A band-filling lower bound for the Kondo lattice model on the square lattice at n = 1

Spin-½ electrons move on an infinite two-dimensional lattice. Each site i also has a localized spin ½, labelled i′. The bond vectors, in the lattice basis, are (1,0), (0,1). Each site has four bonds.

  H = −Σ_bonds t T_ij + Σ_sites J_K S_i·S_i′,

with T_ij = Σ_σ (c†_iσ c_jσ + h.c.), n_i = n_i↑ + n_i↓ and S_i the spin at i. Here t = 1 and J_K = 4. There is n = 1 electron per site, and e is the ground-state energy per site. How well does Pauli's principle for composite fermions bound e?

Bounds are rounded outwards (lower ones down, upper ones up). Gaps and percentages come from the printed numbers.

All sites are equivalent, so a ground state averaged over lattice symmetries and spin rotations has ⟨n_iσ⟩ = 1/2. Let F_i = (S_i′·σ)c_i, with σ the Pauli matrices, and y = S_i·S_i′. Summed over spin, c†F = 2y and F†F = (3/4)n_i − 2y. The mean anticommutators are 1 for c and 3/4 − 2⟨y⟩ for F, with no cross term, and ⟨y⟩ ≥ −3/4 makes the latter at most 9/4. For any μ and λ, H − (μ − 3λ/4)N is a quadratic form in (c, F), and each level ε of the hopping matrix gives it the block [[ε − μ, 1 + λ/2], [1 + λ/2, λ]]. Since 0 ≤ A†A ≤ {A, A†} for any sum A of these operators, the matching block of occupations lies between 0 and diag(1, 9/4). Its least energy f is the sum of the negative eigenvalues of that diagonal matrix times the form's block. They solve E² − τE + D = 0, with τ the product's trace and D its determinant. With both spins,
  e ≥ μ − 0.75λ + 2 avg f(ε),
where avg is the mean over the levels.

The band is ε = −2 cos k₁ − 2 cos k₂. Let w sum the products of t over the walks of j steps from the origin to each site. By j:
    1: 1 on (−1,0), (0,−1), (0,1), (1,0). Σw² = 4.
    2: 4 on (0,0); 2 on (−1,−1), (−1,1), (1,−1), (1,1); 1 on (−2,0), (0,−2), (0,2), (2,0). Σw² = 36.
    3: 9 on (−1,0), (0,−1), (0,1), (1,0); 3 on (−2,−1), (−2,1), (−1,−2), (−1,2), (1,−2), (1,2), (2,−1), (2,1); 1 on (−3,0), (0,−3), (0,3), (3,0). Σw² = 400.
    4: 36 on (0,0); 24 on 4 sites; 16 on 4 sites; 6 on 4 sites; 4 on 8 sites; 1 on 4 sites. Σw² = 4900.
    5: 100 on 4 sites; 50 on 8 sites; 25 on 4 sites; 10 on 8 sites; 5 on 8 sites; 1 on 4 sites. Σw² = 63504.
    6: 400 on (0,0); 300 on 4 sites; 225 on 4 sites; 120 on 4 sites; 90 on 8 sites; 36 on 4 sites; 20 on 4 sites; 15 on 8 sites; 6 on 8 sites; 1 on 4 sites. Σw² = 853776.
The moment M_j = avg ε^j is (−1)^j w at the start, and M_2j = Σw². So M_2 = 4, M_4 = 36, M_6 = 400 and M_8 = 4900, and odd ones vanish.

A site's |t| add up to 4, so x = ε/4 lies in [−1, 1], and any polynomial p(x) ≤ f there gives a bound. It suffices that p ≤ 0, p ≤ τ and p² − τp + D ≥ 0, which exact root isolation confirms. The mean of x^j is M_j/4^j, shown rounded where it is long.
  μ = −0.8, λ = 0.3: τ = ε + 1.475, D = 0.675ε − 2.435625, p = −1.003x² + 1.937x − 1.007, and −1.025 + 2(−1.007 − 1.003 × 0.25) gives e ≥ −3.5405.
  μ = −0.6, λ = 0.3: τ = ε + 1.275, D = 0.675ε − 2.570625, p = 0.19x⁴ − 0.028x³ − 1.115x² + 2.044x − 1.092, and −0.825 + 2(−1.092 − 1.115 × 0.25 + 0.19 × 0.14063) gives e ≥ −3.5131.
  μ = −0.7, λ = 0.3: τ = ε + 1.375, D = 0.675ε − 2.503125, p = −0.145x⁶ − 0.032x⁵ + 0.366x⁴ + 0.023x³ − 1.159x² + 1.985x − 1.039, and −0.925 + 2(−1.039 − 1.159 × 0.25 + 0.366 × 0.14063 − 0.145 × 25/256) gives e ≥ −3.5079.
For the last, with each entry rounded from its exact value:
ε | τ | D | roots | f | p
−4 | −2.625 | −5.203 | −3.944, 1.319 | −3.944 | −3.953
−3 | −1.625 | −4.528 | −3.090, 1.465 | −3.090 | −3.092
−2 | −0.625 | −3.853 | −2.300, 1.675 | −2.300 | −2.303
−1 | 0.375 | −3.178 | −1.605, 1.980 | −1.605 | −1.607
0 | 1.375 | −2.503 | −1.038, 2.413 | −1.038 | −1.039
1 | 2.375 | −1.828 | −0.612, 2.987 | −0.612 | −0.613
2 | 3.375 | −1.153 | −0.313, 3.688 | −0.313 | −0.314
3 | 4.375 | −0.478 | −0.107, 4.482 | −0.107 | −0.110
4 | 5.375 | 0.197 | 0.037, 5.338 | 0 | −0.001

Upper bounds come from trial states. Uncorrelated sites, filled at random so as to minimize just the on-site terms, have energy −3. A Fermi sea among frozen local spins (hardly any net spin) gives e ≤ −2.0254. Separate strips holding 4/5 of the bonds, in matrix-product states of bond dimension 120, give e ≤ −3.2666. A gap is the distance from a lower bound to −3.2666, relative to the energy −3 + 3.2666 = 0.2666 gained over the uncorrelated sites.

Higher degrees use longer walks:
highest degree allowed | μ | λ | lower bound | gap | seconds
2 | −0.8 | 0.3 | −3.5405 | 103% | 0.1
4 | −0.6 | 0.3 | −3.5131 | 92% | 0.1
6 | −0.7 | 0.3 | −3.5079 | 91% | 0.1
8 | −0.67 | 0.33 | −3.5028 | 89% | 0.2
12 | −0.66 | 0.32 | −3.5023 | 88% | 0.3
16 | −0.67 | 0.33 | −3.5019 | 88% | 0.4
24 | −0.67 | 0.33 | −3.5017 | 88% | 0.6

Bounding the two parts of H separately gives −1.6374 for the free band (at degree 24) and −3 for the on-site term, or −4.6374 together, a gap of 514%. The table's last row closes 83% of that. With λ = 0, which leaves out the identity for F†F, degree 24 gives −3.5580 in place of −3.5017.

Anderson's bound instead spreads one cell of H over equivalent terms of an operator h on the sites 00 01 02 11, numbered from 1, and takes its lowest level over all particle numbers. Sites are named by position, so 10 is the site at (1,0). The best weights round to
  h = −2(T_12 + T_23 + T_24)/3 + 0.1(S_1·S_1′ + S_3·S_3′ + S_4·S_4′)/3 + 3.9 S_2·S_2′.
With 0, 1, 2, … electrons the lowest levels are about 0.00, −3.33, −3.461, −3.482, −3.503, −3.482, −3.461, −3.33, 0.00. The proved minimum gives e ≥ −3.5034.
Below, J_K varies, and new upper bounds are from mean-field states or uncorrelated sites.
J_K | separate parts | degree 24 | cluster | upper bound
1 | −2.3874 | −1.8670 | −2.3604 | −1.6667
2 | −3.1374 | −2.3227 | −2.5620 | −1.7600
4 | −4.6374 | −3.5017 | −3.5034 | −3.2666
8 | −7.6374 | −6.2561 | −6.2288 | −6.0000
16 | −13.6374 | −12.1221 | −12.1118 | −12.0000
The cluster beats the degree-24 bound at J_K = 8 and 16.

Result: −3.5017 ≤ e ≤ −3.2666, a gap of 88%. The lower bound comes from band filling at degree 24, by a separate certificate that is not shown.